The saturation field of the spin-(½, 1) Heisenberg chain with four-spin exchange

Each cell n ∈ ℤ has spins aₙ and bₙ of lengths ½ and 1 (ħ = 1), and

H = H₀ − h Sᶻ_total, with H₀ = Σₙ [aₙ·bₙ + bₙ·aₙ₊₁ − 0.25 [(aₙ·bₙ)(aₙ₊₁·bₙ₊₁) + (bₙ·aₙ₊₁)(bₙ₊₁·aₙ₊₂)]].

Bracket h_sat, the least h at which the polarized state is a ground state.

Bounds and percentage ranges are rounded outwards (lower ends down, upper ends up). Excesses come from the printed numbers.

The polarized state has ⟨H₀⟩ = 2 × 1/2 − 2 × 0.25 × 1/4 = 0.875 per cell. A magnon (one spin lowered by a step) of momentum k costs an eigenvalue of h + T, where the Hermitian matrix T has

T_aa = −1.5, T_bb = −0.75, T_ab = 0.375√2 (1 + e^(−ik)).

With u = cos k, det(h + T) = h² − 2.25h − 0.5625u + 0.5625. This is h(h − 2.25) at k = 0 and (h − 1.5)(h − 0.75) at k = π. Over all k, the largest root in h occurs at k = 0. Below it a magnon lowers the energy, so h_sat ≥ h₁ = 2.25, where det(h + T) = −0.5625(u − 1).

N magnons that change H₀ by E prove h_sat ≥ −E/N. A site named twice is lowered twice. On Bloch sums of the magnon pairs a₁a₂, a₁b₂, b₁b₂ and b₁a₃ with momentum 0, H₀ changes by [[−3.5, 0.5√2, −0.25, 0.5√2], [0.5√2, −2.375, 0.4375√2, 0], [−0.25, 0.4375√2, −1.625, 0.4375√2], [0.5√2, 0, 0.4375√2, −2.375]], with lowest level at most −4.2595, so h_sat ≥ 2.1297, not yet above h₁. Each row below limits the span from the first magnon to the last, in sites ordered a₁, b₁, a₂, …, which cramps the larger N.

N | greatest span | states | momentum | mean span | h_sat ≥ | above h₁?
2 | 48 | 97 | 0 | 2.5 | 2.4245 | yes
3 | 24 | 600 | 0 | 4.9 | 2.4824 | yes
4 | 12 | 644 | 0 | 7.1 | 2.5137 | yes
5 | 8 | 404 | 0 | 7.7 | 2.3744 | yes
6 | 6 | 144 | 0 | 5.5 | 1.4694 | no

The four magnons favour a₁a₂a₃a₄ (19%), a₁a₂a₃b₄ (6.3%) and b₁a₃a₄a₅ (6.3%), with the rest spread over other configurations. A matrix-product state of bond dimension 16 has ⟨H₀⟩ ≤ −1.47294 and ⟨Sᶻ⟩ ≥ 0.60205 per cell, which gives h_sat ≥ (0.875 + 1.47294)/(1.5 − 0.60205) ≥ 2.6147.

From above, H is the sum of the translates of

K = (1/2) (a₁·b₁ + a₂·b₂ + b₁·a₂ + b₂·a₃) − (1/4) [(a₁·b₁)(a₂·b₂) + (b₁·a₂)(b₂·a₃)] − h[(1/3) (aᶻ₁ + aᶻ₂ + aᶻ₃) + (1/2) (bᶻ₁ + bᶻ₂)],

whose polarized state lies below all its states with 1, 2, 3 and 4 magnons beyond h ≈ 2.739, 2.8375, 2.620 and 1.654 respectively (no larger number needs more than the highest of these), so h_sat ≤ 2.838. Longer runs of sites, and added terms that cancel between translates, give these upper bounds:

best cluster tried of each length | equal shares | best terms added | excess over 2.6147 | time
a₁…a₃ | 2.838 | 2.669 | 2.1% | 0.1 s
a₁…b₃ | 3.331 | 2.641 | 1.0% | 0.2 s
a₁…a₄ | 3.084 | 2.635 | 0.78% | 0.6 s

So 2.6147 ≤ h_sat ≤ 2.635, which exceeds h₁ by 16.2 to 17.2%. The lower bound comes from the matrix-product state, and the upper from the row a₁…a₄, by separate certificates that are not printed.

With coupling g on (aₙ·bₙ)(aₙ₊₁·bₙ₊₁) + (bₙ·aₙ₊₁)(bₙ₊₁·aₙ₊₂), and 2, 3 and 4 magnons kept within spans of only 32, 16 and 10 sites, which can understate or hide their binding:

g | h₁ | reached at | from 2 to 4 magnons | best upper bound on a₁…a₄
−0.125 | 2.625 | k = 0 | 2.6354 (N = 3) | 2.6634
−0.375 | 1.875 | k = 0 | 2.4679 (N = 4) | 2.6970
−0.5 | 1.5 | k = 0 | 2.4413 (N = 4) | 2.7807
−0.75 | 0.75 | k = 0 | 2.4055 (N = 4) | 2.9513